Which solvable potential comes closest to the Cornell potential for bottomonium?

In the continuum in three dimensions, H = −0.2∇² + V(r), in GeV and GeV⁻¹, for two quarks of mass 5, with V(r) = −0.25/r + 0.2r. With n radial nodes, bound the levels (n = 0, ℓ = 0), (n = 0, ℓ = 1), (n = 0, ℓ = 2) and (n = 1, ℓ = 1) by pointwise comparison with solvable potentials. Errors, in brackets, are relative to the kinetic energy.

Bounds are rounded outwards (lower ones down, upper ones up). Errors and the gap come from the printed numbers.

Let U be V plus the centrifugal term. If U − W ≥ c everywhere, min–max puts each level above c plus W's level, and U − W ≤ c puts it below. Each c is proved in interval arithmetic, for rounded parameters. Only some of the forms tried are listed. On each side the last is the best, leaving aside any that barely improves on a simpler one. Errors are measured from the middle of the node count's interval.

For n = 0, ℓ = 0, U = −0.25/r + 0.2r, and a validated node count gives 0.2249 < E < 0.2250, with a kinetic energy near 0.263.
- The Coulomb form, W = 0.2[s(s − 1)/r² − b/r], has the level 0.2[−b²/(2n + 2s)²]. With s = 1 and b = 2.14: W = −0.428/r and U − W ≥ 0.3773, tightest at r ≈ 0.94. Adding 0.2[−(2.14/2)²] ≈ −0.2290 gives E ≥ 0.148 (29%).
- The Pöschl–Teller form, W = 0.2[α²s(s − 1)/sinh²(αr) − α²b(b + 1) sech²(αr)], has the level 0.2[−α²(b − s − 2n)²] if b > s + 2n. With α = 0.88, s = 0.76 and b = 1.77: W = −0.028250112/sinh²(0.88r) − 0.759361152 sech²(0.88r) and U − W ≥ 0.3313, tightest at r ≈ 0.31 and 1.5. Adding 0.2[−(0.88·1.01)²] ≈ −0.1580 gives E ≥ 0.173 (20%).
- From below, the search found no gain from moving s away from 1 in the Coulomb form.
- The oscillator form, W = 0.2[s(s − 1)/r² + b²r²], has the level 0.2[b(4n + 2s + 1)]. With s = 1 and b = 0.764: W = 0.1167392r² and U − W ≤ −0.1273, tightest at r ≈ 1.4. Adding 0.2[0.764·3] ≈ 0.4584 gives E ≤ 0.332 (41%).
- The trigonometric Rosen–Morse form, W = 0.2[s(s − 1)α²/sin²(αr) − bα cot(αr)], has the level 0.2[−b²/(2n + 2s)² + α²(n + s)²] inside a wall at π/α. With α = 0.89, s = 1.09 and b = 1.81: W = 0.015541002/sin²(0.89r) − 0.32218 cot(0.89r) and U − W ≤ 0.196, tightest at r ≈ 0.41 and 1.7. Adding 0.2[0.9701² − (1.81/2.18)²] ≈ 0.0503 gives E ≤ 0.247 (8.4%).
- From above, the search found no gain from moving s away from 1 in the oscillator form.
The gap is 28%. This is how far the two best curves lie from U:
r | 0.27 | 0.61 | 1.1 | 1.8 | 2.7
probability inside r | 2% | 15% | 47% | 84% | 98%
Pöschl–Teller, below | 0.006 | 0.047 | 0.018 | 0.013 | 0.143
trigonometric Rosen–Morse, above | 0.027 | 0.008 | 0.009 | 0.001 | 0.137

For n = 0, ℓ = 1, U = −0.25/r + 0.2r + 0.4/r², and a validated node count gives 0.53678 < E < 0.53679, with a kinetic energy near 0.275.
- Coulomb, with s = 2 and b = 4.47: W = 0.4/r² − 0.894/r and U − W ≥ 0.7177, tightest at r ≈ 1.8. Adding 0.2[−(4.47/4)²] ≈ −0.2498 gives E ≥ 0.467 (25%).
- Pöschl–Teller, with α = 0.32, s = 1.72 and b = 6.27: W = 0.025362432/sinh²(0.32r) − 0.933537792 sech²(0.32r) and U − W ≥ 0.95364, tightest at r ≈ 1.1 and 2.6. Adding 0.2[−(0.32·4.55)²] ≈ −0.42399 gives E ≥ 0.5296 (2.6%).
- Oscillator, with s = 2 and b = 0.545: W = 0.4/r² + 0.059405r² and U − W ≤ 0.0392, tightest at r ≈ 2.1. Adding 0.2[0.545·5] ≈ 0.5450 gives E ≤ 0.585 (18%).
- Trigonometric Rosen–Morse, with α = 0.51, s = 2.38 and b = 4.25: W = 0.170854488/sin²(0.51r) − 0.4335 cot(0.51r) and U − W ≤ 0.40993, tightest at r ≈ 1.1 and 2.7. Adding 0.2[1.2138² − (4.25/4.76)²] ≈ 0.13522 gives E ≤ 0.5452 (3.1%).

For n = 0, ℓ = 2, U = −0.25/r + 0.2r + 1.2/r², and a validated node count gives 0.74958 < E < 0.74959, with a kinetic energy near 0.319.
- Coulomb, with s = 3 and b = 7.26: W = 1.2/r² − 1.452/r and U − W ≥ 0.9806, tightest at r ≈ 2.5. Adding 0.2[−(7.26/6)²] ≈ −0.2928 gives E ≥ 0.687 (20%).
- Pöschl–Teller, with α = 0.22, s = 2.69 and b = 10.8: W = 0.044006248/sinh²(0.22r) − 1.2336192 sech²(0.22r) and U − W ≥ 1.38261, tightest at r ≈ 3.4. Adding 0.2[−(0.22·8.11)²] ≈ −0.63667 gives E ≥ 0.7459 (1.2%).
- Oscillator, with s = 3 and b = 0.461: W = 1.2/r² + 0.0425042r² and U − W ≤ 0.1377, tightest at r ≈ 2.7. Adding 0.2[0.461·7] ≈ 0.6454 gives E ≤ 0.784 (11%).
- Trigonometric Rosen–Morse, with α = 0.38, s = 3.66 and b = 7.26: W = 0.281164128/sin²(0.38r) − 0.55176 cot(0.38r) and U − W ≤ 0.56422, tightest at r ≈ 1.7 and 3.4. Adding 0.2[1.3908² − (7.26/7.32)²] ≈ 0.19013 gives E ≤ 0.7544 (1.5%).

For n = 1, ℓ = 1, U = −0.25/r + 0.2r + 0.4/r², and a validated node count gives 0.8704 < E < 0.8705, with a kinetic energy near 0.364.
- Coulomb, with s = 2 and b = 7.29: W = 0.4/r² − 1.458/r and U − W ≥ 0.983, tightest at r ≈ 2.5. Adding 0.2[−(7.29/6)²] ≈ −0.2952 gives E ≥ 0.687 (50%).
- Pöschl–Teller, with α = 0.24, s = 1.72 and b = 10.1: W = 0.014266368/sinh²(0.24r) − 1.2915072 sech²(0.24r) and U − W ≥ 1.3268, tightest at r ≈ 0.98 and 3.9. Adding 0.2[−(0.24·6.38)²] ≈ −0.4689 gives E ≥ 0.857 (3.7%).
- Oscillator, with s = 2 and b = 0.407: W = 0.4/r² + 0.0331298r² and U − W ≤ 0.2236, tightest at r ≈ 3.4. Adding 0.2[0.407·9] ≈ 0.7326 gives E ≤ 0.957 (24%).
- Trigonometric Rosen–Morse, with α = 0.41, s = 2.57 and b = 5.81: W = 0.135653338/sin²(0.41r) − 0.47642 cot(0.41r) and U − W ≤ 0.5933, tightest at r ≈ 1.1 and 4.0. Adding 0.2[1.4637² − (5.81/7.14)²] ≈ 0.2961 gives E ≤ 0.890 (5.4%).

By these comparisons, the step from (n = 0, ℓ = 2) up to (n = 1, ℓ = 1) is between 0.102 and 0.145, which proves their order.